First stop band of a dielectric stack of four layers

An infinite stack of period 1 has thicknesses d = 0.2, 0.3, 0.3 and 0.2 and permittivities ε = 5, 9, 2 and 9. Let ν be the period over the vacuum wavelength, and λ = (2πν)². At normal incidence −(p u′)′ = λ w u, with p = 1 and w = ε. Bound the edges ν₁ and ν₂ of the first gap.

Bounds are rounded outwards (lower ones down, upper ones up). Percentages come from the printed numbers, and those after “at least” are rounded down.

The edges are the two lowest antiperiodic eigenvalues λⱼ = 1/xⱼ, and by Hadamard's theorem the period's transfer matrix has (2 + tr T)/4 = Π(1 − λxⱼ). A layer with r = d/p, m = wd and φ² = λrm multiplies (u, pu′) by [[cos φ, r sin φ/φ], [−λm sin φ/φ, cos φ]]. The running product T is a power series with exact rational coefficients, shown here cut short and rounded:

through layer | r | m | T₁₁ | T₁₂ | T₂₁ | T₂₂
1 | 0.2 | 1 | 1 − 0.1λ + 0.0016667λ² | 0.2 − 0.0066667λ | −λ + 0.033333λ² | 1 − 0.1λ + 0.0016667λ²
2 | 0.3 | 2.7 | 1 − 0.805λ + 0.12000λ² | 0.5 − 0.15817λ | −3.7λ + 1.0728λ² | 1 − 1.045λ + 0.16040λ²
3 | 0.3 | 0.6 | 1 − 2.005λ + 0.54895λ² | 0.8 − 0.52567λ | −4.3λ + 1.9068λ² | 1 − 1.435λ + 0.35970λ²
4 | 0.2 | 1.8 | 1 − 3.045λ + 1.3482λ² | 1 − 0.96867λ | −6.1λ + 6.3978λ² | 1 − 3.055λ + 1.6560λ²

The full, unrounded product has
(2 + tr T)/4 ≈ 1 − 1.525 λ + 0.7510563 λ² − 0.1433091 λ³ + 0.01448907 λ⁴ − 0.0009077825 λ⁵ + …

The xⱼ are the Green's operator's eigenvalues, all positive, and Newton's identities give its traces sₙ = Σ xⱼⁿ:
s₁ = Σr Σm/4 = 1×6.1/4 = 1.525
s₂ ≈ 1.525 s₁ − 0.7510563 × 2 ≈ 0.8235124
s₃ ≈ 1.525 s₂ − 0.7510563 s₁ + 0.1433091 × 3 ≈ 0.5404229
s₄ ≈ 1.525 s₃ − 0.7510563 s₂ + 0.1433091 s₁ − 0.01448907 × 4 ≈ 0.3662308
s₅ ≈ 1.525 s₄ − 0.7510563 s₃ + 0.1433091 s₂ − 0.01448907 s₁ + 0.0009077825 × 5 ≈ 0.2530738

Since x₁ ≤ s₁, ν₁ ≥ 0.128 (Lyapunov, Krein). The ratio sₙ/sₙ₋₁ bounds x₁ from below, being a weighted mean of the xⱼ. Likewise the roots of (s₃ − xs₂)(s₅ − xs₄) = (s₄ − xs₃)² are Ritz values, and bound x₁ and x₂ from below. From these s₂ to s₅, x² − 1.09972x + 0.276964 ≈ 0, so x₁ ≥ 0.70917 and x₂ ≥ 0.390. Each leaves less of s₅ for the other: x₁⁵ + x₂⁵ ≤ s₅, with x₂ ≤ x₁, gives x₁ ≤ 0.75422 and x₂ ≤ 0.594. The exact traces confirm all four. Without rounding, in terms of ν = 1/(2π√x), and ending at other traces, against a true gap of about 0.034169 (uncertified, from the roots of 2 + tr T):

last trace | ν₁ | ν₂ | share of the gap proved
1 | ≥ 0.128 | ≥ 0.182 | none
2 | [0.167, 0.217] | ≥ 0.198 | none
3 | [0.176, 0.197] | ≥ 0.199 | 5.85%
4 | [0.180, 0.193] | [0.201, 0.514] | 23.4%
5 | [0.1832, 0.1890] | [0.206, 0.255] | 49.8%
6 | [0.18533, 0.18624] | [0.2158, 0.2238] | 86.5%
7 | [0.185682, 0.185770] | [0.2192, 0.2204] | 97.8%
8 | [0.1857162, 0.1857243] | [0.21980, 0.21995] | 99.7%
9 | [0.1857193, 0.1857202] | [0.219878, 0.219897] | 99.97%

Nine traces take 15 ms and forbid 0.1857202 < ν < 0.219878, a band 17% as wide as its central frequency. By their upper bounds, the two edges supply at least 48% and 34% of s₁, and 73% and 26% of s₃. The travel time is Σ√(rm) ≈ 0.447 + 0.900 + 0.424 + 0.600, so Bragg's condition gives ν ≈ 0.211, inside the gap.